Ground-state phase diagram of the hard-core lattice gas on the rectangular lattice

The infinite rectangular lattice consists of the integer points (x, y), with metric R² = x² + 2y². Each site has an occupation n = 0 or 1, and H = Σ V nᵢnⱼ − Σ μ nᵢ, counting each pair once, with couplings labelled by symmetry class. No two particles may form a pair of class 1, 2, 3, 4, 5 or 6.

class | R² | example | pairs per site
1 | 1 | (0,0) to (1,0) | 1
2 | 2 | (0,0) to (0,1) | 1
3 | 3 | (0,0) to (1,1) | 2
4 | 4 | (0,0) to (2,0) | 1
5 | 6 | (0,0) to (2,1) | 2
6 | 8 | (0,0) to (0,2) | 1
7 | 9 | (0,0) to (1,2) | 2
7′ | 9 | (0,0) to (3,0) | 1
9 | 12 | (0,0) to (2,2) | 2

Bound the ground-state energy per site, E₀, for all real V₇, V₇′, V₉ and μ.

With spatial averages θ = ⟨n⟩ and P = ⟨nᵢnⱼ⟩, the energy per site is E = −μθ + 2V₇P₇ + V₇′P₇′ + 2V₉P₉. An inequality that holds in every state of a small cluster can be averaged over all the cluster's symmetry images. That makes it a linear constraint on these moments in any configuration, periodic or not. Below, a, b, c, … are the values on a cluster's sites, in order, and brackets give the classes of their pairs.

On the triangle a (0,0), b (2,0), c (1,2) [ab excluded; ac, bc in class 7], the integer N = a+b−c has ⟨N⟩ = θ and ⟨N²⟩ = 3θ − 4P₇, so N(N−1) ≥ 0 gives L₁ = θ − 2P₇ ≥ 0.
On the triangle a (0,0), b (3,0), c (1,2) [ac in 7; ab in 7′; bc in 9], (b+c−a)(b+c−a−1) ≥ 0 gives L₂ = θ − P₇ − P₇′ + P₉ ≥ 0.
On the sites of L₂, (a−b+c)(a−b+c−1) ≥ 0 gives L₃ = θ + P₇ − P₇′ − P₉ ≥ 0.
On a (−1,0), b (0,0), c (1,0), d (2,0), e (0,2), f (1,2) [ab, ac, bc, bd, be, cd, cf, ef excluded; ae, bf, ce, df in 7; ad in 7′; af, de in 9], N = a+b+c+d−e−f has ⟨N⟩ = 2θ and ⟨N²⟩ = 6θ − 8P₇ + 2P₇′ − 4P₉, so N(N−1) ≥ 0 gives L₄ = 2θ − 4P₇ + P₇′ − 2P₉ ≥ 0.
On a (0,−1), b (1,−1), c (−1,0), d (0,0), e (1,0), f (2,0), g (0,1), k (1,1) [ab, ac, ad, ae, af, ag, bc, bd, be, bf, bk, cd, ce, cg, ck, de, df, dg, dk, ef, eg, ek, fg, fk, gk excluded; ak, bg in 7; cf in 7′], N = a+b+c+d+e+f+g+k has ⟨N⟩ = 8θ and ⟨N²⟩ = 8θ + 4P₇ + 2P₇′, so (N−1)(N−2) ≥ 0 gives L₅ = 1 − 8θ + 2P₇ + P₇′ ≥ 0.
On a (0,0), b (1,0), c (2,0), d (0,1), e (1,1), f (2,1), g (0,2), k (1,2), l (2,2) [ab, ac, ad, ae, af, ag, bc, bd, be, bf, bk, cd, ce, cf, cl, de, df, dg, dk, dl, ef, eg, ek, el, fg, fk, fl, gk, gl, kl excluded; ak, bg, bl, ck in 7; al, cg in 9], N = a+b+c+d+e+f+g+k+l has ⟨N⟩ = 9θ and ⟨N²⟩ = 9θ + 8P₇ + 4P₉, so (N−1)(N−2) ≥ 0 gives L₆ = 1 − 9θ + 4P₇ + 2P₉ ≥ 0.
On a (−1,0), b (0,0), c (1,0), d (2,0), e (−1,1), f (0,1), g (1,1), k (2,1), l (0,2), m (1,2), o (2,2), add these lines, whose means follow the arrows:
  d − (b + c + e + f + g + k + l + m + o) → −8θ
  2al + bm + cl + co + dm → 6P₇
  ek − 2ad → −P₇′
  bo − dl → 0, in class 9
  eo − de → 0, in a further class 8, with R² = 11
Over 28 allowed states the least sum is −1, so L₇ = 1 − 8θ + 6P₇ − P₇′ ≥ 0.
On a (−1,0), b (0,0), c (1,0), d (2,0), e (3,0), f (−1,1), g (0,1), k (1,1), l (2,1), m (3,1), o (0,2), p (1,2), r (2,2), add:
  a + e − (c + f + g + k + l + m + o + p + r) → −7θ
  co + cr − (ao + er) → 0, in class 7
  fl + gm − 2(ad + be) → −2P₇′
  2(br + do) + ap + ep → 6P₉
  fr + mo − (al + eg) → 0, in class 8
  fm − ae → 0, in a further class 10, with R² = 16
Over 49 allowed states the least sum is −1, so L₈ = 1 − 7θ − 2P₇′ + 6P₉ ≥ 0.

These, with the obvious P₇ ≥ 0, P₇′ ≥ 0 and P₉ ≥ 0, enclose a polytope with 8 vertices. As E is linear, its least value at a vertex bounds E₀ from below.

vertex | k with Lₖ = 0 | θ | P₇ | P₇′ | P₉ | E
I | 1, 2, 3, 4 | 0 | 0 | 0 | 0 | 0
II | 1, 2, 3, 4, 5, 6, 7, 8 | 1/6 | 1/12 | 1/6 | 1/12 | (V₇ + V₇′ + V₉ − μ)/6
III | 1, 4, 5, 6, 8 | 1/7 | 1/14 | 0 | 0 | (V₇ − μ)/7
IV | 3, 4, 5, 7 | 1/8 | 0 | 0 | 1/8 | (2V₉ − μ)/8
V | 5, 6, 7 | 1/8 | 0 | 0 | 1/16 | (V₉ − μ)/8
VI | 2, 3, 6, 7, 8 | 1/9 | 0 | 1/9 | 0 | (V₇′ − μ)/9
VII | 6 | 1/9 | 0 | 0 | 0 | −μ/9
VIII | 1, 2, 8 | 1/8 | 1/16 | 1/16 | 0 | (2V₇ + V₇′ − 2μ)/16

Periodic structures realize these:
I: the empty lattice.
II: particles only where 2x − y ≡ 0 mod 6 (6-site cell).
III: particles only where 2x − y ≡ 0 mod 7 (7-site cell).
IV: particles only at (0,0), with periods (2,2), (2,−2) (8-site cell).
V: particles only where 3x − y ≡ 0 mod 8 (8-site cell).
VI: particles only at (0,0), with periods (3,0), (0,3) (9-site cell).
VII: particles only where x − 3y ≡ 0 mod 9 (9-site cell).
VIII: particles only at (0,0), (3,0), with periods (4,2), (4,−2) (16-site cell).

As all 8 are realized, the bound is always exact. A realized vertex is a ground state wherever no adjacent vertex (in brackets) is lower, for example:
VI: μ ≥ V₇′ (I), 3V₇ + V₇′ + 3V₉ ≥ μ (II), 9V₇ ≥ 7V₇′ + 2μ (III), 18V₉ ≥ 8V₇′ + μ (IV), 9V₉ ≥ 8V₇′ + μ (V), V₇′ ≤ 0 (VII), 18V₇ ≥ 7V₇′ + 2μ (VIII).
VII: μ ≥ 0 (I), 9V₇ ≥ 2μ (III), 9V₉ ≥ μ (V), V₇′ ≥ 0 (VI).
VIII: 2μ ≥ 2V₇ + V₇′ (I), 2V₇ + 5V₇′ + 8V₉ ≥ 2μ (II), 2V₇ ≥ 7V₇′ + 2μ (III), 7V₇′ + 2μ ≥ 18V₇ (VI).

The last table starts from the box in which each moment has its own range, and admits the Lₖ by cluster size. It counts the region's vertices and those that a structure realizes. The searches whose results were kept took 0.3 s, with candidate clusters and inequalities already listed.

inequalities | vertices | realized | relative volume
none | 16 | 1 | 56200
up to 3 sites | 10 | 1 | 4880
up to 6 sites | 7 | 1 | 3220
up to 8 sites | 7 | 4 | 1.27
up to 9 sites | 9 | 7 | 1.03
up to 11 sites | 8 | 7 | 1.01
up to 13 sites | 8 | 8 | 1.00